A Landau-level droplet of nine spin-polarized fermions at L = 57 with Coulomb repulsion: bounds from smaller clusters

Nine spin-polarized fermions in the plane are restricted to one Landau level, with orbitals of angular momentum 0, 1, 2, … and total angular momentum L = 57, which leaves 598 states. A pair of relative angular momentum m (odd) has the energy V_m = (2m − 1)!!/(2m)!!, which is 1/r in the lowest level, scaled. Bound the least interaction energy E.

Bounds are rounded outwards (lower ones down, upper ones up), the certificate's constant down, and the first term of each S(x) up. Gaps come from the printed numbers.

The energy is Σ V_m n_m, where n_m ≥ 0 is the mean number of pairs with that m, so conditions on the n_m bound it from below. The m of the 36 pairs sum to 9/2 times the part of L that isn't in the centre of mass, so Σ m n_m ≤ 9·57/2 = 256.5, a mean m ≤ 57/8. The optimum, on the convex hull of V_m, is n₇ = 33.75 and n₉ = 2.25, with V₇ = 429/2048 and V₉ ≈ 0.1855, so E ≥ 33.75·(429/2048) + 2.25·0.1855 → 7.48.

The guiding-centre structure factor at wave number √x is a mean square. Averaged over directions, that says S(x) = 4.5 exp(x/2) + Σ n_m L_m(x) ≥ 0, with Laguerre's L_m. With the first term rounded up, that optimum has S(0.5) ≈ 5.78 + 33.75·(−0.518) + 2.25·(−0.453) ≈ −12.7. Imposing it at 19 points up to x = 5 gives 9.06, at n₁ ≈ 1.65, n₃ ≈ 17.12, n₉ ≈ 10.44, n₁₁ ≈ 0.990 and n₁₇ ≈ 5.80 (rounded afterwards). The rounded certificate is V_m ≥ 0.4273 − 0.0183 m + 0.207 L_m(0.5) + 0.0151 L_m(0.6) + 0.0372 L_m(1.5) for m = 1, 3, …, 57, so E ≥ 36·0.4273 − 0.0183·256.5 − 0.207·5.78 − 0.0151·6.08 − 0.0372·9.53 ≥ 9.04. The unrounded certificate, which isn't printed, proves the stronger 9.06.

Clusters give another bound. Let e_k(M) be the least energy of k particles with angular momentum M. Any k of the nine have the same energy per pair as the whole, and a mean internal M ≤ 57(k − 1)/8, so the lower convex hull of e_k over all M ≤ 57 bounds that energy. Only M near the mean are listed, but the hull also takes in the others, bounded by diagonalization or by the hull for k − 1.
k = 3, mean M ≤ 57/4: for M = 10 to 19, e₃ ≥ 0.8085, 0.7785, 0.6986, 0.6986, 0.6823, 0.6234, 0.6234, 0.6117, 0.5682, 0.5682. The hull rests on M = 12 and 15, so E ≥ (36/3)·[(1/4)·0.6986 + (3/4)·0.6234] ≥ 7.70.
k = 4, mean M ≤ 171/8: for M = 17 to 26, e₄ ≥ 1.6131, 1.4733, 1.4733, 1.4423, 1.4038, 1.3289, 1.3289, 1.305, 1.2838, 1.219. The hull rests on M = 18 and 22, so E ≥ (36/6)·[(5/32)·1.4733 + (27/32)·1.3289] ≥ 8.10.
k = 5, mean M ≤ 57/2: for M = 24 to 33, e₅ ≥ 2.6774, 2.5357, 2.5227, 2.4924, 2.4533, 2.4124, 2.2875, 2.2875, 2.2562, 2.2183. The hull rests on M = 25 and 30, so E ≥ (36/10)·[(3/10)·2.5357 + (7/10)·2.2875] ≥ 8.50.

From above, the best single configuration, in the orbitals 0, 1, 5, 6, 7, 8, 9, 10, 11, has n₁, n₃, …, n₁₅ ≈ 6.29, 7.02, 5.75, 4.19, 2.79, 2.42, 2.44, 2.34 and, from all its unrounded n_m, E ≤ 9.64. Diagonalization gives 5.21, 8.04, 5.87, 4.06, 3.09, 2.56, 2.29, 1.95 and E ≤ 9.44.
bound | largest matrix | E ≥ | gap/9.44 | time
pairs | 1 | 7.48 | 21% | –
pairs and S(x) | 1 | 9.06 | 4.0% | 40 ms
k = 3 | 30 | 7.70 | 18% | 10 ms
k = 4 | 169 | 8.10 | 14% | 70 ms
k = 5 | 918 | 8.50 | 10% | 1 s

For L = 54 to 59, the best of these methods, rerun at each L, put E in [9.31, 9.75], [9.22, 9.69], [9.14, 9.57], [9.06, 9.44], [8.98, 9.44], [8.90, 9.34].